Weighted cluster bounds for the depleted Kondo model on the square bilayer at n = 7/4

Spin-½ electrons move on an infinite two-dimensional lattice with sites A, B, C and D in each cell. Each site i of kind A or D also has a localized spin ½, labelled i′. Each cell's bonds, with the far end's cell offset in brackets, are of two types:
  α: A–C, B–D, C–A(1,0), D–B(1,0), C–A(0,1), D–B(0,1), C–A(1,1), D–B(1,1), with t = 1
  β (between the layers): A–B, C–D, with t = 2
Each site has five bonds.

  H = −Σ_bonds t T_ij + Σ_sites J_K S_i·S_i′,

with T_ij = Σ_σ (c†_iσ c_jσ + h.c.), n_i = n_i↑ + n_i↓ and S_i the spin at i. Here J_K = 2 on A and D; J_K = 0 on B and C. There are n = 7/4 electrons per site, or 7 per cell, and e is the ground-state energy per site. How well do clusters of 2 to 6 sites, and stars, bound e from below?

Bounds are rounded outwards (lower ones down, upper ones up), and levels are rounded down unless marked “about”; a tiny safety margin can shift even round values. Unless stated otherwise, gaps and percentages come from the printed numbers.

Single bonds. Sharing each site's terms equally among its bonds writes H − μ Σ n_i, with μ = 5.8, as a sum of two-site operators h.
  α, 8 per cell (1 = A, 2 = C): h = −T_12 + 0.4 S_1·S_1′ − 1.16(n_1 + n_2). With N = 0 to 4 electrons the lowest levels are 0, −1.31 − 0.05√409 ≥ −2.3212, −4.3284, −3.63 − 0.05√409 ≥ −4.6412 and −4.64.
  β, 2 per cell (1 = A, 2 = B): h = −2 T_12 + 0.4 S_1·S_1′ − 1.16(n_1 + n_2). The levels are 0, −1.31 − 0.05√1609 ≥ −3.3157, −6.3240, −3.63 − 0.05√1609 ≥ −5.6357 and −4.64.
A cell has ⟨Σ n_i⟩ = 7, so e ≥ [8 × (−4.6412) + 2 × (−6.324) + 5.8 × 7]/4 = −2.2944.

Stars. Give each site its own terms, with μ = 3.5, and half of each of its bonds. Its neighbours then enter through a single orbital 2, with hopping ½√(Σt²).
  A and D: Σt² = 4 × 1² + 2², so h = −√2 T_12 + 2 S_1·S_1′ − 3.5 n_1, with lowest levels 0, −2.5 − 0.5√33 ≥ −5.3723, −8.0433, −6 − √3 ≥ −7.7321 and −7 for N = 0 to 4.
  B and C: Σt² = 4 × 1² + 2², so h = −√2 T_12 − 3.5 n_1, with lowest levels 0, −4, −8, −7.5 and −7 for N = 0 to 4.
So e ≥ [2 × (−8.0433) + 2 × (−8.0000) + 3.5 × 7]/4 ≥ −1.8967.

Upper bounds come from trial states. Uncorrelated sites, filled at random so as to minimize just the on-site terms, have energy −0.375. A Fermi sea among frozen local spins (hardly any net spin) gives e ≤ −1.1657. Separate strips holding 3/5 of the bonds, in matrix-product states of bond dimension 50, give e ≤ −1.0174. A gap is the distance from a lower bound to −1.1657, relative to the energy −0.375 + 1.1657 = 0.7907 gained over the uncorrelated sites.

Anderson's clusters. Averaging a ground state over the lattice's symmetries keeps its energy and gives equivalent terms equal means. The equivalent sites are A ~ D and B ~ C. So if a cluster operator h has the same total coefficient, for each type of term, as one cell of H − μ Σ n_i, then 4e − 7μ = ⟨h⟩, which is at least the lowest level λ of h over all sectors of particle number and Sᶻ. Each bound has its own best μ, and a cluster's means refer to a mixture of the lowest states of h with the right density. The table gives the lower bound on e when each total is shared equally, and when the shares are optimized. Sites are named by position, so B10 is site B of cell (1,0).
row | sites | shape | bonds | largest sector | equal weights | optimized | gap | seconds
(a) | A00 B00 C00 | path | 1α 1β | 18 | −1.7798 | −1.6992 | 67% | <0.1
(b) | A00 B00 C00 D00 | 4-ring | 2α 2β | 104 | −1.6473 | −1.6473 | 61% | <0.1
(c) | A00 C00 D00 A01 | star | 2α 1β | 173 | −1.6208 | −1.6208 | 58% | 0.1
(d) | A00 B00 C00 D00 A01 | 4-ring, one dangling site | 3α 2β | 650 | −1.6432 | −1.5827 | 53% | 0.5
(e) | A00 C00 D00 A01 A10 | star | 3α 1β | 1126 | −1.6053 | −1.5752 | 52% | 0.5
(f) | A00 B00 C00 D00 A01 B01 | two 4-rings | 4α 3β | 2136 | −1.6196 | −1.5571 | 50% | 1
(g) | A00 C00 D00 A01 A10 A11 | star | 4α 1β | 7592 | −1.6326 | −1.5488 | 48% | 9
With equal weights (d), (f) and (g) each lose to some smaller cluster. Optimized, (d) with 5 sites beats every equal-weight row. At equal size, optimized (c) beats (b), (e) beats (d) and (g) beats (f) despite having fewer bonds.

Number the sites as listed, from 1. Row (a) has bonds α 13, β 12. Its optimized weights, at μ = 6.8, round to
  h = −8 T_13 − 4 T_12 + 4 S_1·S_1′ − 13.6 n_1 − 4.53 n_2 − 9.07 n_3.
With 0, 1, 2, … electrons the lowest levels are about 0.00, −22.33, −40.70, −46.79, −52.41, −54.395, −54.400. The proved minimum gives e ≥ [−54.4001 + 6.8 × 7]/4 ≥ −1.7001. A separate certificate, not shown, has less rounded coefficients, and its own minimum over all particle numbers gives −1.6992.

Row (d) has bonds α 13 24 35, β 12 34. Its optimized weights, at μ = 5.66, round to
  h = −3.2 T_13 − 1.08 T_24 − 3.72 T_35 − 1.08 T_12 − 2.92 T_34 + 1.42 S_1·S_1′ + 1.34 S_4·S_4′ + 1.24 S_5·S_5′ − 4.07 n_1 − 3.78 n_4 − 3.47 n_5 − 1.72 n_2 − 9.6 n_3.
The levels are about 0.00, −13.29, −26.27, −31.27, −35.91, −39.56, −42.54, −44.60, −45.950, −45.951, −45.28. The proved minimum gives e ≥ [−45.9510 + 5.66 × 7]/4 ≥ −1.5828. A separate certificate with less rounded coefficients gives −1.5827.

Row (e) has bonds α 12 24 25, β 23. Its optimized weights, at μ = 5.71, round to
  h = −8(T_12 + T_24 + T_25)/3 − 4 T_23 + 2.89(S_1·S_1′ + S_4·S_4′ + S_5·S_5′)/3 + 1.11 S_3·S_3′ − 7.53(n_1 + n_4 + n_5)/3 − 3.89 n_3 − 11.42 n_2.
The levels are about 0.00, −14.77, −29.33, −33.37, −36.62, −39.75, −42.48, −44.52, −46.272, −46.270, −45.68. The proved minimum gives e ≥ [−46.2724 + 5.71 × 7]/4 = −1.5756. A separate certificate with less rounded coefficients gives −1.5752.

Row (f) has bonds α 13 24 35 46, β 12 34 56. In its certificate, at μ = 5.65, h is the sum over rows of the coefficient times the average of the operators.
operators | equal share | mean at equal shares (uncertified) | optimized coefficient, rounded
T_ij on α bonds, total −8:
  T_13, T_35 | 1/2 | 0.51 | −6.15
  T_24, T_46 | 1/2 | 0.54 | −1.85
T_ij on β bonds, total −4:
  T_12, T_56 | 2/3 | 0.36 | −1.7
  T_34 | 1/3 | 0.73 | −2.3
S_i·S_i′ on A and D, total 4:
  S_1·S_1′, S_5·S_5′ | 2/3 | −0.05 | 2.62
  S_4·S_4′ | 1/3 | −0.15 | 1.38
n_i on A and D, total −11.3:
  n_1, n_5 | 2/3 | 1.81 | −7.37
  n_4 | 1/3 | 1.59 | −3.93
n_i on B and C, total −11.3:
  n_2, n_6 | 2/3 | 1.82 | −2.94
  n_3 | 1/3 | 1.65 | −8.36
The levels are about 0.00, −11.73, −23.11, −28.15, −32.74, −36.38, −39.55, −41.69, −43.45, −44.72, −45.779, −45.778, −45.20. The proved minimum gives e ≥ [−45.7787 + 5.65 × 7]/4 ≥ −1.5572. A separate certificate with less rounded coefficients gives −1.5571. Equal weights let ⟨T_34⟩ exceed ⟨T_12⟩ by 0.37, and the optimum brings both to about 0.49.

Reweighting (f) gains 0.0625, or 14% of its gap at equal weights. By the unrounded bounds of separate runs, reweighting only n_i gives 95% of that gain, only T_ij gives 93% and only S_i·S_i′ gives 11%. Reweighting all but n_i gives 93%, all but T_ij gives 98% and all but S_i·S_i′ gives over 99%.

The gap 0.3914 of (f) splits among the terms of H by the difference of their uncertified means:
term | coefficient per site | mean in the bound | in the best trial state | part of the gap
T_ij on α bonds | −2 | 0.4935 | 0.3246 | 0.3378
T_ij on β bonds | −1 | 0.4871 | 0.4973 | −0.0102
S_i·S_i′ on A and D | 1 | −0.0830 | −0.0191 | 0.0639
These approximate parts add up to 0.3915.

Result: −1.5488 ≤ e ≤ −1.1657, a gap of 48%. The lower bound comes from row (g), by a separate certificate that is not shown.